Testing whether energies add for a three-term power-law potential in three dimensions

(a) A particle in three dimensions has H = −∇² + V with V = 2r⁴ + r/4 − 1/r (ħ²/2m = 1). E₀ is its lowest energy. The ground state has no node, so work among radial states. Here ∇²ψ = ψ″ + 2ψ′/r, with weight r². Let e₁ and e₂ be the corresponding energies with V replaced by V₁ = r/4 and by V₂ = 2r⁴ − 1/r. Prove or refute the claim E₀ ≥ e₁ + e₂.
(b) As in (a), with V = 2r⁴ + r/4 − 4/r and V₂ = 2r⁴ − 4/r.
(c) As in (a), with V = 2r⁴ + r/4 − 6/r and V₂ = 2r⁴ − 6/r.

Bounds are rounded outwards (lower ones down, upper ones up). Percentages and bounds on e₁ + e₂ come from the rounded numbers as printed.

(a) Adding the two Hamiltonians counts the kinetic energy twice, so the claim is not automatic. For real W(r), integrating ‖ψ′ + Wψ‖² by parts gives H = A†A + U, with A = d/dr + W and U = V + div W − W², where div W = W′ + 2W/r (it is enough to treat ψ that vanish near r = 0). As A†A ≥ 0, H ≥ inf U, and a number lies under U if the difference can be written with no negative term.

For V₁. With W = a, U = r/4 − a² + 2a/r, and inf U is largest near a = 0.500. For W = 1/2,
  div W = 1/r and W² = 1/4
  U = r/4 − 1/4 + 1/r
  r(U − 3/4) = r²/4 − r + 1 = (1/4)(r − 2)² ≥ 0
so e₁ ≥ 3/4 = 0.75.

For V₂. With W = br² + a, U = (2 − b²)r⁴ − 2abr² + 4br − a² + (2a − 1)/r, and inf U is largest near a = 0.945 and b = 1.35. For W = 4r²/3 + 11/12,
  div W = 16r/3 + 11/(6r) and W² = 16r⁴/9 + 22r²/9 + 121/144
  U = 2r⁴/9 − 22r²/9 + 16r/3 − 121/144 + 5/(6r)
  r(U − 23/8) = 2r⁵/9 − 22r³/9 + 16r²/3 − 535r/144 + 5/6 = (r − 1/2)²[(2/9)r(r − 3/2)² + (8/9)(r − 25/16)² + 23/72] + (49/96)(r − 9/14)² ≥ 0
so e₂ ≥ 23/8 > 2.87.

For V. The state ψ = e^(−a²r²/2) has ⟨rⁿ⁺²⟩/⟨rⁿ⟩ = (n + 3)/(2a²) and ⟨r⟩ = 2/(√π·a), and kinetic energy 3a²/2. So ⟨H⟩ = 3a²/2 + 15/(2a⁴) + 1/(2√π·a) − 2a/√π, which has a minimum near a = 1.55, and a = 3/2 gives E₀ ≤ 27/8 + 40/27 + 1/(3√π) − 3/√π < 3.36.

So E₀ ≤ 3.36 < 3.62 ≤ e₁ + e₂, and the claim is false. Numerically (uncertified) e₁ ≈ 0.928, e₂ ≈ 3.131 and E₀ ≈ 3.316, so the sum is off by 21% of the kinetic energy (3.57).

(b) For V₁. With W = a, U = r/4 − a² + 2a/r, and inf U is largest near a = 0.500. For W = 1/2,
  div W = 1/r and W² = 1/4
  U = r/4 − 1/4 + 1/r
  r(U − 3/4) = r²/4 − r + 1 = (1/4)(r − 2)² ≥ 0
so e₁ ≥ 3/4 = 0.75.

For V₂. With W = br² + a, U = (2 − b²)r⁴ − 2abr² + 4br − a² + (2a − 4)/r, and inf U is largest near a = 2.06 and b = 0.913. For W = 7r²/8 + 33/16,
  div W = 7r/2 + 33/(8r) and W² = 49r⁴/64 + 231r²/64 + 1089/256
  U = 79r⁴/64 − 231r²/64 + 7r/2 − 1089/256 + 1/(8r)
  r(U + 47/15) = 79r⁵/64 − 231r³/64 + 7r²/2 − 4303r/3840 + 1/8 = (r − 4/5)²[(r − 1/4)²(79r/64 + 1639/640) + (1/32)(r − 1)² + 197r/61440 + 41/10240] + 7139r³/307200 + 3937r²/192000 ≥ 0
so e₂ ≥ −47/15 > −3.14.

For V. The state ψ = e^(−ar) has ⟨rⁿ⁺¹⟩/⟨rⁿ⟩ = (n + 3)/(2a), and kinetic energy a². So ⟨H⟩ = a² + 45/a⁴ + 3/(8a) − 4a, which has a minimum near a = 2.68, and a = 8/3 gives E₀ ≤ 64/9 + 3645/4096 + 9/64 − 32/3 < −2.52.

So E₀ ≤ −2.52 < −2.39 ≤ e₁ + e₂, and the claim is false. Numerically (uncertified) e₁ ≈ 0.928, e₂ ≈ −3.021 and E₀ ≈ −2.879, so the sum is off by 13% of the kinetic energy (6.21).

(c) For V₁. With W = a, U = r/4 − a² + 2a/r, and inf U is largest near a = 0.500. For W = 1/2,
  div W = 1/r and W² = 1/4
  U = r/4 − 1/4 + 1/r
  r(U − 3/4) = r²/4 − r + 1 = (1/4)(r − 2)² ≥ 0
so e₁ ≥ 3/4 = 0.75.

For V₂. With W = br² + a, U = (2 − b²)r⁴ − 2abr² + 4br − a² + (2a − 6)/r, and inf U is largest near a = 3.01 and b = 0.497. For W = 12r²/25 + 151/50,
  div W = 48r/25 + 151/(25r) and W² = 144r⁴/625 + 1812r²/625 + 22801/2500
  U = 1106r⁴/625 − 1812r²/625 + 48r/25 − 22801/2500 + 1/(25r)
  r(U + 131/15) = 1106r⁵/625 − 1812r³/625 + 48r²/25 − 2903r/7500 + 1/25 = (r − 2/3)²[(r − 1/5)²(1106r/625 + 9/4) + 4829r²/6250 + 57079r/250000] + 67r⁴/1500 + 29r³/18000 ≥ 0
so e₂ ≥ −131/15 > −8.74.

For V. The state ψ = e^(−ar) has ⟨rⁿ⁺¹⟩/⟨rⁿ⟩ = (n + 3)/(2a), and kinetic energy a². So ⟨H⟩ = a² + 45/a⁴ + 3/(8a) − 6a, which has a minimum near a = 3.26, and a = 3 gives E₀ ≤ 9 + 5/9 + 1/8 − 18 = −599/72 < −8.31.

So E₀ ≤ −8.31 < −7.99 ≤ e₁ + e₂, and the claim is false. Numerically (uncertified) e₁ ≈ 0.928, e₂ ≈ −8.614 and E₀ ≈ −8.500, so the sum is off by 8.0% of the kinetic energy (10.2).